Testing six moments of three qubits

X, Y, Z are Pauli matrices. Does any state have these means?
  (a) ⟨X₁⟩ = 0.9, ⟨Z₁⟩ = 0.3, ⟨Z₂X₃⟩ = 0.3, ⟨Y₁X₂Y₃⟩ = −0.4, ⟨Y₁Y₂Z₃⟩ = 0.1, ⟨Z₁Z₂X₃⟩ = 0.5
  (b) ⟨X₁⟩ = 0.2, ⟨Z₁⟩ = 0.7, ⟨Z₂X₃⟩ = 0.3, ⟨Y₁X₂Y₃⟩ = 0.1, ⟨Y₁Y₂Z₃⟩ = 0, ⟨Z₁Z₂X₃⟩ = −0.6
  (c) ⟨X₁⟩ = 0.7, ⟨Z₁⟩ = 0.4, ⟨Z₂X₃⟩ = −0.2, ⟨Y₁X₂Y₃⟩ = −0.9, ⟨Y₁Y₂Z₃⟩ = −0.2, ⟨Z₁Z₂X₃⟩ = −0.2
  (d) ⟨X₁⟩ = 0.1, ⟨Z₁⟩ = 0, ⟨Z₂X₃⟩ = −0.2, ⟨Y₁X₂Y₃⟩ = −0.3, ⟨Y₁Y₂Z₃⟩ = −0.9, ⟨Z₁Z₂X₃⟩ = 0.5

(a) For A = x₁·X₂ + x₂·Z₁X₂ + x₃·iY₁X₂ + x₄·iY₂X₃ + x₅·Y₁Y₃ with real x, every state has ⟨A†A⟩ = xᵀMx ≥ 0. Here Mᵢⱼ is the real part of ⟨Oᵢ†Oⱼ⟩, for the operators O in A:
  M₁₁ = 1; M₁₂ = ⟨Z₁⟩; M₁₃ = 0; M₁₄ = −⟨Z₂X₃⟩; M₁₅ = ⟨Y₁X₂Y₃⟩
  M₂₂ = 1; M₂₃ = ⟨X₁⟩; M₂₄ = −⟨Z₁Z₂X₃⟩; M₂₅ = 0
  M₃₃ = 1; M₃₄ = 0; M₃₅ = 0
  M₄₄ = 1; M₄₅ = ⟨Y₁Y₂Z₃⟩
  M₅₅ = 1
With the given numbers, M = [[1, 0.3, 0, −0.3, −0.4], [0.3, 1, 0.9, −0.5, 0], [0, 0.9, 1, 0, 0], [−0.3, −0.5, 0, 1, 0.1], [−0.4, 0, 0, 0.1, 1]]. No principal 2 × 2 minor is negative. Completing squares,
  10xᵀMx = (1/10)(9x₂ + 10x₃)² + (1/10)(−4x₁ + x₄ + 10x₅)² + (1/190)(30x₁ + 19x₂ − 50x₄)² + (1/33060)(348x₁ + 503x₄)² − (3797/348)x₄².

The squared forms are independent, so a negative coefficient makes xᵀMx negative for some x, and no state has these means. For example, A = 2Z₁X₂ − 2iY₁X₂ + iY₂X₃ demands 9 − 8⟨X₁⟩ − 4⟨Z₁Z₂X₃⟩ ≥ 0, but 9 − 8·0.9 − 4·0.5 = −0.2.

(b) With the given numbers, M = [[1, 0.7, 0, −0.3, 0.1], [0.7, 1, 0.2, 0.6, 0], [0, 0.2, 1, 0, 0], [−0.3, 0.6, 0, 1, 0], [0.1, 0, 0, 0, 1]]. Completing squares,
  10xᵀMx = (2/5)(x₂ + 5x₃)² + (1/10)(x₁ + 10x₅)² + (1/10)(−3x₁ + 6x₂ + 10x₄)² + (2/75)(22x₁ + 15x₂)² − (293/75)x₁².

No state has these means: A = X₂ − Z₁X₂ + iY₂X₃ demands 3 − 2⟨Z₁⟩ − 2⟨Z₂X₃⟩ + 2⟨Z₁Z₂X₃⟩ ≥ 0, but 3 − 2·0.7 − 2·0.3 + 2·(−0.6) = −0.2.

(c) With the given numbers, M = [[1, 0.4, 0, 0.2, −0.9], [0.4, 1, 0.7, 0.2, 0], [0, 0.7, 1, 0, 0], [0.2, 0.2, 0, 1, −0.2], [−0.9, 0, 0, −0.2, 1]]. Completing squares,
  10xᵀMx = (1/10)(7x₂ + 10x₃)² + (1/10)(−9x₁ − 2x₄ + 10x₅)² + (1/190)(19x₁ + 40x₂ + 2x₄)² + (2/1729)(15x₂ + 91x₄)² − (3259/910)x₂².

No state has these means: A = 2X₂ − Z₁X₂ + iY₁X₂ + 2Y₁Y₃ demands 10 − 4⟨Z₁⟩ + 8⟨Y₁X₂Y₃⟩ − 2⟨X₁⟩ ≥ 0, but 10 − 4·0.4 + 8·(−0.9) − 2·0.7 = −0.2.

(d) With the given numbers, M = [[1, 0, 0, 0.2, −0.3], [0, 1, 0.1, −0.5, 0], [0, 0.1, 1, 0, 0], [0.2, −0.5, 0, 1, −0.9], [−0.3, 0, 0, −0.9, 1]]. Completing squares,
  10xᵀMx = (1/10)(x₂ + 10x₃)² + (1/990)(99x₂ − 50x₄)² + (1/10)(10x₁ + 2x₄ − 3x₅)² + (7/130)(−12x₄ + 13x₅)² − (874/1287)x₄².

No state has these means: A = Z₁X₂ + 2iY₂X₃ + 2Y₁Y₃ demands 9 − 4⟨Z₁Z₂X₃⟩ + 8⟨Y₁Y₂Z₃⟩ ≥ 0, but 9 − 4·0.5 + 8·(−0.9) = −0.2.